Certifying the spin gap of a C₁₂H₁₂ non-Kekulé diradical with one hexagon in the Hubbard model

The molecule is C₁₂H₁₂, with the SMILES [CH2]C1=CC(=C)C(=CC=C)C([CH2])=C1. Its 12 carbons, numbered in that order, have one π orbital each, and the 12 bonds are 1–2–3–4–5, 6–7–8–9, 10–11, 2–12, 4–6, 6–10 and 10–12. The Hamiltonian is H = −t Σ hᵢⱼ + U Σ nᵢ↑nᵢ↓, where hᵢⱼ = Σσ (c†ᵢσ cⱼσ + h.c.) hops along a bond. Here t = 1 and U = 4, so energies are in units of t.

For 12 π electrons in this finite lattice model, E(S) is the lowest energy with total spin S. Which spin lies lowest, and by how much?

Bounds are rounded outwards (lower ones down, upper ones up). Gaps and ratios come from the rounded numbers.

The Hückel levels are ±2.333, ±1.671, ±1.414, ±1.265, ±0.405 and 0 (twice), so 12 free electrons leave an open shell, with two in the two orbitals at 0. That level is spanned by |1⟩ − |3⟩ + |5⟩ and |1⟩ + |11⟩ − |12⟩. Atoms 1, 3, 5, 6, 8, 11 and 12 form one sublattice, against five in the other, so Lieb's theorem gives S = 1, but not the size of the gap. The table has the first four of the seven possible spins.

S | multiplets | free electrons | E(S) ≤ (Lanczos vector)
0 | 226,512 | −14.18 | −6.401
1 | 382,239 | −14.18 | −6.586
2 | 196,625 | −13.37 | −6.270
3 | 44,044 | −10.84 | −5.059

The trial states suggest Δ = E(0) − E(1) ≈ 0.185, but a positive lower bound on Δ needs a lower bound on E(0) above −6.586. We minimize ⟨H⟩ over moments for which ⟨A†B⟩ is a positive semidefinite matrix, and verify the dual solution in interval arithmetic. The sector enters as ⟨A†Z⟩ = 0 for Z = Σnᵢ − 12 and the total Sᶻ − S and S⁺, which annihilate a multiplet's top state. Moments are averaged over particle–hole conjugation and the symmetry (3↔12, 4↔10, 5↔11). Rung 0 draws A and B from 1, cᵢσ, nᵢ, nᵢ↑nᵢ↓, cᵢ↑cᵢ↓ and the spins Sᵢ, and each later rung adds a family, all together with adjoints, spin-rotated images and i ↔ j.

rung | added | moments | seconds | E(0) ≥ | E(1) ≥ | Δ ≥ | Δ ≤
0 | – | 199 and 351 | 0.3 | −14.178 | −14.178 | −7.592 | 7.777
1 | nᵢ↓cᵢ↑ on the 12 atoms | 258 and 474 | 0.5 | −7.819 | −7.585 | −1.233 | 1.184
2 | Sᶻᵢcⱼ↑ + S⁻ᵢcⱼ↓ on the 12 bonds | 458 and 904 | 1.9 | −7.058 | −6.988 | −0.472 | 0.587
3 | Sᶻᵢcₖ↑ + S⁻ᵢcₖ↓ on the 16 pairs i, k two bonds apart | 897 and 1839 | 7.5 | −6.824 | −6.815 | −0.238 | 0.414
4 | nᵢcⱼ↑ on the 12 bonds | 1329 and 2763 | 23 | −6.810 | −6.800 | −0.224 | 0.399
5 | c†ᵢσ cⱼσ′ and cᵢσ cⱼσ′ on the 12 bonds | 1557 and 3263 | 34 | −6.803 | −6.795 | −0.217 | 0.394
6 | c†ⱼ↓cᵢ↑cᵢ↓ on the 12 bonds | 2087 and 4375 | 66 | −6.757 | −6.758 | −0.171 | 0.357

No rung proves Δ > 0: the last leaves 0.356 between the bounds on E(0), which is 1.9 times the expected gap. The differences of each rung's two lower bounds, −0.234, −0.070, −0.009, −0.010, −0.008 and 0.001 from rung 1 on, are only estimates, and rungs 1, 2, 3, 4 and 5 have the sign opposite to the trial states'.

Fixing Sᶻ = 0 alone could never prove this order, since the triplet has such a component too. At rung 3 the bound with no condition on the spin is −6.866, against −6.824 for S = 0.

Some uncertified moments at rung 6, beside the symmetry-averaged trial states', are:

moment | S = 0, optimum | S = 0, trial | S = 1, optimum | S = 1, trial
⟨Sᶻ₁⟩ | 0.000 | 0.000 | 0.318 | 0.340
⟨Sᶻ₂⟩ | 0.000 | 0.000 | −0.107 | −0.142
⟨Sᶻ₃⟩ | 0.000 | 0.000 | 0.216 | 0.264
⟨Sᶻ₄⟩ | 0.000 | 0.000 | −0.086 | −0.118
⟨Sᶻ₅⟩ | 0.000 | 0.000 | 0.254 | 0.275
⟨Sᶻ₆⟩ | 0.000 | 0.000 | 0.068 | 0.103
⟨Sᶻ₇⟩ | 0.000 | 0.000 | −0.050 | −0.110
⟨Sᶻ₈⟩ | 0.000 | 0.000 | 0.026 | 0.052
⟨h₁₂⟩ | 0.940 | 1.200 | 0.938 | 0.973
⟨h₂₃⟩ | 0.884 | 0.674 | 0.884 | 0.854
⟨h₃₄⟩ | 0.943 | 1.059 | 0.918 | 0.885
⟨h₄₅⟩ | 0.985 | 0.847 | 1.006 | 1.046
⟨h₄₆⟩ | 0.743 | 0.671 | 0.744 | 0.699
⟨h₆₇⟩ | 1.088 | 1.131 | 1.074 | 1.093
⟨h₇₈⟩ | 0.842 | 0.762 | 0.845 | 0.776
⟨h₈₉⟩ | 1.202 | 1.273 | 1.201 | 1.262
electrons per orbital at −1.265 | 1.748 | 1.709 | 1.742 | 1.731
electrons per orbital at −0.405 | 1.482 | 1.490 | 1.460 | 1.484
electrons per orbital at 0.000 | 1.000 | 1.000 | 1.000 | 1.000
electrons per orbital at 0.405 | 0.518 | 0.510 | 0.540 | 0.516

For other values of U the first rungs give these lower bounds on Δ.

U | E(1) ≤ | E(0) ≤ | difference | rung 1 | rung 2 | rung 3
1 | −11.619 | −11.510 | 0.109 | −0.358 | −0.141 | −0.065
2 | −9.528 | −9.368 | 0.160 | −0.741 | −0.289 | −0.145
8 | −3.779 | −3.645 | 0.134 | −1.293 | −0.440 | −0.187
16 | −1.969 | −1.896 | 0.073 | −0.880 | −0.255 | −0.077